Combining N-representability conditions on a budget: 7 electrons in 6 orbitals of the radical cation of hydrazine

H₄N₂⁺, the radical cation of hydrazine (SMILES NN, with its heavy atoms numbered from the left). Bond lengths in Å: N1–N2 1.32; N1–H4 1.01. We keep 7 electrons in 6 localized ROHF/6-31G* orbitals of the doublet, and freeze the other 10. Filled in the mean field: 1 = σ(N1–N2), 2 = σ(N1–H4), 3 = π(N1–N2). Half filled: 4 = π*(N1–N2). Empty: 5 = σ*(N1–H4), 6 = σ*(N1–N2).

H = Σ h_pq E_pq + ½ Σ (pq|rs)(E_pq E_rs − δ_qr E_ps), where E_pq = a_p†a_q + b_p†b_q, and a and b annihilate up and down electrons. Our bounds are for this finite model, defined by these rounded integrals, with h_pq = h_qp, (pq|rs) = (qp|rs) = (rs|pq) and all others zero. Repulsion integrals under 8 were replaced by their mean field. All energies are in millihartree.
h11 = −4705, h22 = −4168, h33 = −3715, h44 = −3428, h55 = −2888, h66 = −3538, h12 = −217, h15 = −24, h16 = −222, h25 = −539, h26 = −106, h34 = −264, h56 = −57
(11|11) = 826, (11|22) = 476, (11|33) = 577, (11|44) = 540, (11|55) = 427, (11|66) = 751, (22|22) = 797, (22|33) = 438, (22|44) = 448, (22|55) = 685, (22|66) = 494, (33|33) = 521, (33|44) = 511, (33|55) = 388, (33|66) = 568, (44|44) = 518, (44|55) = 396, (44|66) = 555, (55|55) = 672, (55|66) = 442, (66|66) = 745
(12|12) = 19, (13|13) = 60, (14|14) = 20, (15|15) = 16, (16|16) = 188, (23|23) = 26, (24|24) = 33, (25|25) = 165, (26|26) = 28, (34|34) = 172, (35|35) = 11, (36|36) = 31, (45|45) = 14, (46|46) = 33, (56|56) = 21
(11|12) = 24, (11|15) = −12, (11|25) = 115, (11|26) = 41, (22|12) = 15, (22|15) = 26, (22|16) = 121, (22|25) = 69, (22|34) = 146, (33|12) = 14, (33|25) = 91, (33|26) = 20, (44|12) = 9, (44|25) = 94, (44|26) = 13, (55|15) = 22, (55|16) = 104, (55|26) = −8, (55|34) = 120, (66|12) = 16, (66|15) = −13, (66|25) = 125, (66|26) = 29, (66|56) = −8
(12|15) = 12, (12|16) = 14, (12|25) = 15, (12|26) = 19, (12|56) = 14, (13|23) = 15, (13|24) = 18, (13|45) = 9, (13|46) = 40, (14|23) = 8, (14|36) = 25, (15|25) = −10, (15|26) = 12, (15|56) = 16, (16|25) = 52, (16|34) = 136, (16|56) = −11, (23|24) = 29, (23|35) = 14, (23|36) = 9, (23|45) = 16, (23|46) = 9, (24|35) = 16, (24|45) = 18, (24|46) = 11, (25|34) = 49, (25|56) = −12, (26|34) = −12, (26|56) = 19, (34|56) = −12, (35|45) = 12

What is the best lower bound on the energy E of the lowest doublet that we can find, if the conditions that we add to P, Q and G may cost 500 in all? The variational 2-RDM (two-electron reduced density matrix) lower bound, or bootstrap, is a semidefinite program. Its unknowns are the one- and two-body moments (expectation values), and it minimizes ⟨H⟩ under conditions that the true state meets. The moments that it finds, the minimizer, need not be those of any state. They can be taken real, and averaged over spin rotations and the changes of orbitals' signs that leave H unchanged. For an open shell, averaging over rotations makes the program smaller but the bound weaker. We start with the sum rules ⟨N⟩ = 7, ⟨E_pq N⟩ = 7⟨E_pq⟩ and ⟨S²⟩ = ¾, and with ⟨O†O⟩ ≥ 0 for every O that removes two electrons (the P condition), adds two (Q) or moves one (G).

For orbital 1, say, α1 = a1†a1, β1 = b1†b1, α1′ = 1 − α1, n1 = E11, m1 = 2 − n1, q1 = n1 − 1, S1 is its spin, and z1, s1 and d1 project on zero, single and double occupation. A configuration lists the number of electrons in each orbital. The upper bound comes from a truncated configuration-interaction (CI) trial state, here CISD (up to two electrons moved from 222100), at −17984.913. Its main configurations, with their weights rounded down, are 222100 97.4%, 121201 1.0%, 202120 0.64%, 022102 0.49%, 211210 0.10%, 112111 0.08%. We build several such states with the help of full CI, which is affordable here, and pick one with a small error. Full CI also guides the search, by showing how much is left to gain. Numbers are computed in floating point unless they are called proved. Proved bounds are rounded outwards. Unproved energies and gains can be off by 1 in their last digit, as we round them so that they add up. Working uses the printed numbers, an expectation value given without working uses the unrounded moments, and a 0 may be a small number rounded.

P, Q and G give −17992.802, which leaves a gap of 7.889. We show a few of the moments, rounded, in units of 10⁻⁴. We mostly pick ones that differ a lot from the trial state's, or that a test below depends on.
moment | meaning | trial state | minimizer
d6 | σ*(N1–N2) doubly occupied | 54 | 82
m2n6 | holes in σ(N1–H4) times electrons in σ*(N1–N2) | 19 | 132
m3n5 | holes in π(N1–N2) times electrons in σ*(N1–H4) | 12 | 133
n5n6 | electrons in σ*(N1–H4) times electrons in σ*(N1–N2) | 9 | 172
S1·S4 | spin correlation of σ(N1–N2) and π*(N1–N2) | 0 | 34
S3·S6 | spin correlation of π(N1–N2) and σ*(N1–N2) | 18 | 34
E41E63 | electrons from σ(N1–N2) to π*(N1–N2) and from π(N1–N2) to σ*(N1–N2) | 387 | 129
Against the trial state, the minimizer changes the terms of H that move no electrons by +10.21. Among the others, it saves most on moving two electrons from σ(N1–N2) and π(N1–N2) to π*(N1–N2) and σ*(N1–N2) (−4.57), then a pair from σ(N1–H4) to σ*(N1–H4) (−3.52), then a pair from σ(N1–N2) to σ*(N1–N2) (−2.32).

Erdahl's T1 condition is ⟨O†O + OO†⟩ ≥ 0 for any sum O of products of three annihilators. The three-body terms cancel. T2 is like T1, but for products of a creator followed by two annihilators. The negative eigenvalues of the whole T1 matrix, over spin orbitals, add up to −916 in those units, with most weight on products of the orbitals 245 (12%), 126 (12%), 235 (10%) and 125 (10%). Those of T2 add up to −4693, led by 6†25 (5%), 2†24 (4%), 5†16 (3%) and 6†16 (3%).

To find the numbered tests, we scan thousands of simple inequalities at the minimizer, and pick a few that it breaks, favouring short ones with a large estimated gain.

(1) W = S1·S6 − S3·S6 vanishes unless σ*(N1–N2) has an unpaired electron. If only orbital 1 has one too, W ≥ −¾, and if only 3 has, W ≥ −¼. If both have, W is 0 in the quartet and ±½√3 in the doublets. So, rounding down, W ≥ −⅞ s6.
⟨⅞ s6 + S1·S6 − S3·S6⟩ = ⅞(101) + (−81) − 34 ≈ −26.6, which is impossible. The trial state gives 8.4.

(2) An odd number of electrons in σ(N1–N2), σ(N1–H4) and σ*(N1–N2) leaves a net spin. With Y = m1 + m2 − n6 − 1 and T = S1 + S2 + S6, Y + 2Tz is odd, so its square is at least 1, and averaging over rotations gives 3Y² + 4T² ≥ 3.
⟨Y²⟩ = ⟨1 − m1 − m2 + 3 n6 + 2 z1 + 2 z2 + 2 d6 + 2 m1m2 − 2 m1n6 − 2 m2n6⟩ = 10000 − 244 − 201 + 3(265) + 2(58) + 2(93) + 2(82) + 2(37) − 2(379) − 2(132) = 9868
⟨T²⟩ = ⟨¾ s1 + ¾ s2 + ¾ s6 + 2 S1·S2 + 2 S1·S6 + 2 S2·S6⟩ = ¾(127) + ¾(15) + ¾(101) + 2(−8) + 2(−81) + 2(4) = 12.25
⟨3Y² + 4T² − 3⟩ = 3(9868) + 4(12.25) − 30000 = −347, which is impossible. The trial state gives 163.

(3) This tests the amplitude for moving an electron from σ*(N1–H4) to σ*(N1–N2) with the T1 operators u = a1a2b5 and v = a1b2a6, writing (u,v) for ⟨u†v + vu†⟩.
(u,u) = ⟨α1α2β5 + α1′α2′β5′⟩ = ⟨½ n5 + ¼ m1m2 − ¼ m1n5 − ¼ m2n5 + ⅓ S1·S2 − ⅓ S1·S5 − ⅓ S2·S5⟩ = ½(210) + ¼(37) − ¼(84) − ¼(390) + ⅓(−8) − ⅓(10) − ⅓(−5) ≈ −8.6, which is already impossible
(v,v) = ⟨α1β2α6 + α1′β2′α6′⟩ = ⟨½ n6 + ¼ m1m2 − ¼ m1n6 − ¼ m2n6 − ⅓ S1·S2 + ⅓ S1·S6 − ⅓ S2·S6⟩ = ½(265) + ¼(37) − ¼(379) − ¼(132) − ⅓(−8) + ⅓(−81) − ⅓(4) ≈ −11.7, which is already impossible
(u,v) = ⟨−a6†b2†b5a2⟩ = ⟨⅙ E65m2 − ⅓ E62E25⟩ = ⅙(−8) − ⅓(−25) = 7
For O = u − v, (O,O) = −8.6 + (−11.7) − 2(7) ≈ −34, which is impossible. The trial state gives 14.1. Mixing in 34/48.1 ≈ 71% of the trial state would repair it, so alone it can close at most that much of the gap.

(4) An odd number of electrons in σ(N1–N2) and σ*(N1–H4) leaves a net spin. With Y = m1 − 2 m3 + 2 q4 + n5 − 1 and T = S1 − S5, Y + 2Tz is odd, so 3Y² + 4T² ≥ 3.
⟨Y²⟩ = ⟨5 − m1 + 8 m3 − 4 q4 − n5 + 2 z1 + 8 z3 − 4 s4 + 2 d5 − 4 m1m3 + 4 m1q4 + 2 m1n5 − 8 m3q4 − 4 m3n5 + 4 q4n5⟩ = 50000 − 244 + 8(171) − 4(140) − 210 + 2(58) + 8(14) − 4(9857) + 2(100) − 4(170) + 4(105) + 2(84) − 8(151) − 4(133) + 4(23) = 9614
⟨T²⟩ = ⟨¾ s1 + ¾ s5 − 2 S1·S5⟩ = ¾(127) + ¾(10) − 2(10) ≈ 83
⟨3Y² + 4T² − 3⟩ = 3(9614) + 4(83) − 30000 = −826, which is impossible. The trial state gives 389.

Braces limit O to some orbitals. Three sets in braces give the orbitals for each of O's three factors. Doublet or quartet limits O to that spin. We can ask that a few orbitals have a positive reduced density matrix, with only the electron numbers and spins that the other orbitals can complete. Its higher moments are new unknowns, shared with any other condition on those orbitals.
A condition's cost is its number of Lagrange multipliers: one for an equation or inequality, and r(r + 1)/2 for each spin block with r rows, which makes 2034 for P, Q and G. Its least eigenvalue is that of its matrix at the current minimizer, in the moments' units, with a row for each distinct product of operators. Its gain is the rise in the bound when we add it and solve again. A density matrix has a row for each allowed state. Higher moments are chosen to make the least eigenvalue as large as possible, even where kept conditions share them.
These are the candidates, each tried on its own. Some come from the tests. The others are of types drawn at random, with any orbitals picked from many choices for a large estimated gain, at this minimizer or at the one with another candidate added.
condition | cost | least eigenvalue | gain
(a) (3) alone | 1 | – | 0.457
(b) T1 on {1,2,6} | 37 | −14 | 0.357
(c) T2 on {1,2} | 39 | −1.9 | 0.002
(d) density matrix of {1,3,6} | 104 | −1.3 | 0.757
(e) density matrix of {3,5,6} | 104 | −1.4 | 0.152
(f) density matrix of {2,5,6} | 104 | −2.1 | 0.898
(g) quartet T2 on {3,4,6}†{1,3,6}{2,3,6} | 171 | −21 | 1.051
(h) doublet T1 on {1,2,4}{2,5,6}{2,5,6} | 300 | −38 | 1.441

Do the gains add? We try some pairs.
conditions | cost | sum of their gains | gain together
(a) and (c) | 40 | 0.459 | 0.457
(a) and (e) | 105 | 0.609 | 0.567
(b) and (c) | 76 | 0.359 | 0.357
(b) and (d) | 141 | 1.114 | 0.933
(b) and (f) | 141 | 1.255 | 1.055
(b) and (h) | 337 | 1.798 | 1.531
(c) and (h) | 339 | 1.443 | 1.441
(d) and (f) | 208 | 1.655 | 1.447
(d) and (g) | 275 | 1.808 | 1.197
(e) and (g) | 275 | 1.203 | 1.090
(f) and (g) | 275 | 1.949 | 1.803
(f) and (h) | 404 | 2.339 | 1.665
Of these pairs, (f) and (h) overlap most, by 0.674. No pair gains much more than its parts.

These are all the combinations that fit the budget and leave no room for another candidate.
conditions | cost | sum of their gains | gain together
(a), (b), (c), (d), (e) and (f) | 389 | 2.623 | 1.602
(a), (b), (c), (d), (e) and (g) | 456 | 2.776 | 1.475
(a), (b), (c), (d), (f) and (g) | 456 | 3.522 | 1.908
(a), (b), (c), (d) and (h) | 481 | 3.014 | 2.196
(a), (b), (c), (e), (f) and (g) | 456 | 2.917 | 1.827
(a), (b), (c), (e) and (h) | 481 | 2.409 | 1.914
(a), (b), (c), (f) and (h) | 481 | 3.155 | 1.775
(a), (d), (e), (f) and (g) | 484 | 3.315 | 2.021
(a), (g) and (h) | 472 | 2.949 | 2.364
We keep (a), (g) and (h). Adding up the separate gains would have chosen (a), (b), (c), (d), (f) and (g), and lost 0.456.

The gap is now 5.525. What is still wrong with the minimizer?
moment | meaning | trial state | minimizer
d5 | σ*(N1–H4) doubly occupied | 67 | 97
m3n5 | holes in π(N1–N2) times electrons in σ*(N1–H4) | 12 | 168
S1·S4 | spin correlation of σ(N1–N2) and π*(N1–N2) | 0 | 30
S3·S5 | spin correlation of π(N1–N2) and σ*(N1–H4) | 2 | 22
E41E63 | electrons from σ(N1–N2) to π*(N1–N2) and from π(N1–N2) to σ*(N1–N2) | 387 | 282
Against the trial state, the minimizer changes the terms of H that move no electrons by +8.78. Among the others, it saves most on moving two electrons from σ(N1–N2) and π(N1–N2) to π*(N1–N2) and σ*(N1–N2) (−2.90), then a pair from σ(N1–N2) to σ*(N1–N2) (−2.10), then a pair from σ(N1–H4) to σ*(N1–H4) (−2.09).

The negative eigenvalues of T1 add up to −553, led by 245 (13%), 235 (11%), 146 (9%) and 356 (7%). Those of T2 add up to −3187, led by 2†24 (3%), 5†25 (3%), 6†25 (3%) and 3†25 (3%).

(5) The spin of π(N1–N2) can couple to σ*(N1–H4) only while that holds one electron, and S3·S5 is −¾ in a singlet and ¼ in a triplet. So S3·S5 ≤ ¼ s5.
⟨¼ s5 − S3·S5⟩ = ¼(14) − 22 = −18.5, which is impossible. The trial state gives 4.4.

(6) W = S4·S5 − 2 S3·S5 vanishes unless σ*(N1–H4) has an unpaired electron. If only orbital 4 has one too, W ≥ −¾, and if only 3 has, W ≥ −½. If both have, W is −¼ in the quartet and ¼ ± ½√7 in the doublets. So, rounding down, W ≥ −(9/8) s5.
⟨(9/8) s5 + S4·S5 − 2 S3·S5⟩ = (9/8)(14) + (−17) − 2(22) ≈ −45, which is impossible. The trial state gives 19.6.

T2′ extends T2 by letting each of its two squares add its own single annihilators, on any of the same orbitals, to O.
Leaving out each addition in turn would lose 0.000, 0.923 and 1.136. So (3) could now be dropped. For comparison, P, Q and G would leave 3.054 with all of T1 at a cost of 2695, or 1.024 with all of T2′ at a cost of 30201.

For the member of the multiplet with Sz = S, which S₊ annihilates, instead of the average over rotations, P, Q and G alone would cost 5772 and leave an energy gap of 3.433.

For the conditions that we kept, the Lagrange multipliers write H as a constant plus terms with nonnegative expectation values (a sum-of-squares certificate, too long to print). Rounding them and the trial state, checking in exact arithmetic and rounding the result outwards proves −17990.439 ≤ E ≤ −17984.912.
Evaluating the certificate in the trial state shows where the remaining gap is, rounded so as to add up: 0.360 in P, 1.202 in Q, 3.150 in G, 0.435 in quartet T2 on {3,4,6}†{1,3,6}{2,3,6} and 0.378 in doublet T1 on {1,2,4}{2,5,6}{2,5,6}. The other condition has under 0.001. Full CI gives −17985.693, so 0.780 of the gap is the trial state's own error.